The best shape of cluster for the Hubbard model on the diamond lattice at n = 1

Spin-½ electrons move on an infinite three-dimensional lattice with sites A and B in each cell. Each cell's bonds, with the far end's cell offset in brackets, are A–B, B–A(1,0,0), B–A(0,1,0), B–A(0,0,1). Each site has four bonds.

  H = −Σ_bonds t T_ij + Σ_sites (U/2) q_i²,

with T_ij = Σ_σ (c†_iσ c_jσ + h.c.) and q_i = n_i − 1. Here t = 1 and U = 10. There is n = 1 electron per site, and e is the ground-state energy per site.

Which of these clusters of five sites gives the highest lower bound on e? Sites are named by position, so B100 is site B of cell (1,0,0).
  (a) A010 B010 A011 B100 A110
  (b) A001 B001 A010 B010 A011
  (c) A000 B000 A001 A010 A100

Bounds are rounded outwards (lower ones down, upper ones up), and a tiny safety margin can shift even round values. Gaps come from the printed numbers.

Averaging a ground state over the lattice's symmetries keeps its energy and gives equivalent terms equal means. All sites are equivalent. So if a cluster operator h has the same total coefficient, for each type of term, as one cell of H, then 2e = ⟨h⟩, which is at least the lowest level λ of h over all sectors of particle number and Sᶻ. Particle–hole symmetry makes a chemical potential unnecessary. A cluster's means refer to the lowest state of h, or to a mixture if there are several. A cell has four bonds, so with the sites numbered as listed, equal weights are:
cluster | bonds | shape | weight of a bond | of a site
(a) | 12 23 25 45 | tree | 1 | 2/5
(b) | 12 25 34 45 | path | 1 | 2/5
(c) | 12 23 24 25 | star | 1 | 2/5

Upper bounds come from trial states. Uncorrelated sites, filled at random so as to minimize just the on-site terms, have energy 0. A Hartree–Fock state (local spins up to 0.46, hardly any net spin) gives e ≤ −0.3882. Separate rods holding 3/4 of the bonds, in matrix-product states of bond dimension 50, give e ≤ −0.3342. A gap is the distance from a lower bound to −0.3882, relative to the energy 0.3882 gained over the uncorrelated sites.

N lists the particle numbers in one optimal mixture, with uncertified probabilities.
cluster | equal weights | optimized weights | gap | N | seconds
(a) | −1.1724 | −0.8476 | 118% | 4 (0.03), 5 (0.94), 6 (0.03) | 0.2
(b) | −1.2088 | −1.0451 | 169% | 5 | 0.1
(c) | −1.0001 | −0.6771 | 74% | 5 | <0.1

Cluster (c) is best either way. Reweighting helps (a) most, by 0.3248.

The weights of (b) round to
  h = −1.2(T_12 + T_34)/2 − 2.8(T_25 + T_45)/2 + 0.1(q_1² + q_3²)/2 + 5.8(q_2² + q_4²)/2 + 4.1 q_5².
With 0, 1, 2, … electrons the lowest levels are about 10.00, 4.41, 0.53, −1.64, −2.03, −2.090, −2.03, −1.64, 0.53, 4.41, 10.00. The proved minimum gives e ≥ −2.0902/2 = −1.0451.

The weights of (a) round to
  h = −2.41(T_12 + T_23)/2 − 1.42 T_25 − 0.17 T_45 + 0.76(q_1² + q_3²)/2 + 7.84 q_2² − 0.05 q_4² + 1.45 q_5².
The levels are about 10.00, 1.51, −0.79, −1.41, −1.695, −1.695, −1.695, −1.41, −0.79, 1.51, 10.00. The proved minimum gives e ≥ −1.6954/2 = −0.8477. A separate certificate, not shown, has less rounded coefficients, and its own minimum over all particle numbers gives −0.8476.

For (c), h is the sum over rows of the coefficient times the average of the operators.
operators | equal share | mean at equal shares (uncertified) | optimized coefficient, rounded
q_i², total 10:
  q_1², q_3², q_4², q_5² | 4/5 | 0.09 | 1.29
  q_2² | 1/5 | 0.27 | 8.71
The terms that leave no choice add −4(T_12 + T_23 + T_24 + T_25)/4.
The levels are about 10.00, 0.84, −0.58, −0.85, −1.12, −1.354, −1.12, −0.85, −0.58, 0.84, 10.00. The proved minimum gives e ≥ −1.3541/2 ≥ −0.6771. Equal weights let ⟨q_2²⟩ exceed ⟨q_1²⟩ by 0.18, and the optimum brings both to about 0.13.

The gap 0.2889 of (c) splits among the terms of H by the difference of their uncertified means:
term | coefficient per site | mean in the bound | in the best trial state | part of the gap
T_ij | −2 | 0.6528 | 0.3780 | 0.550
q_i² | 5 | 0.1257 | 0.0736 | −0.261

Two shapes can share H, each adding its own λ. Pairing (c) with (a) or (b) gains nothing at this precision.

Result: −0.6771 ≤ e ≤ −0.3882, a gap of 74%. The lower bound comes from cluster (c), as worked above.

With U set to zero, the optimized bounds become (a) −2.3095, (b) −2.6667 and (c) −2.0001, so the lead is unchanged.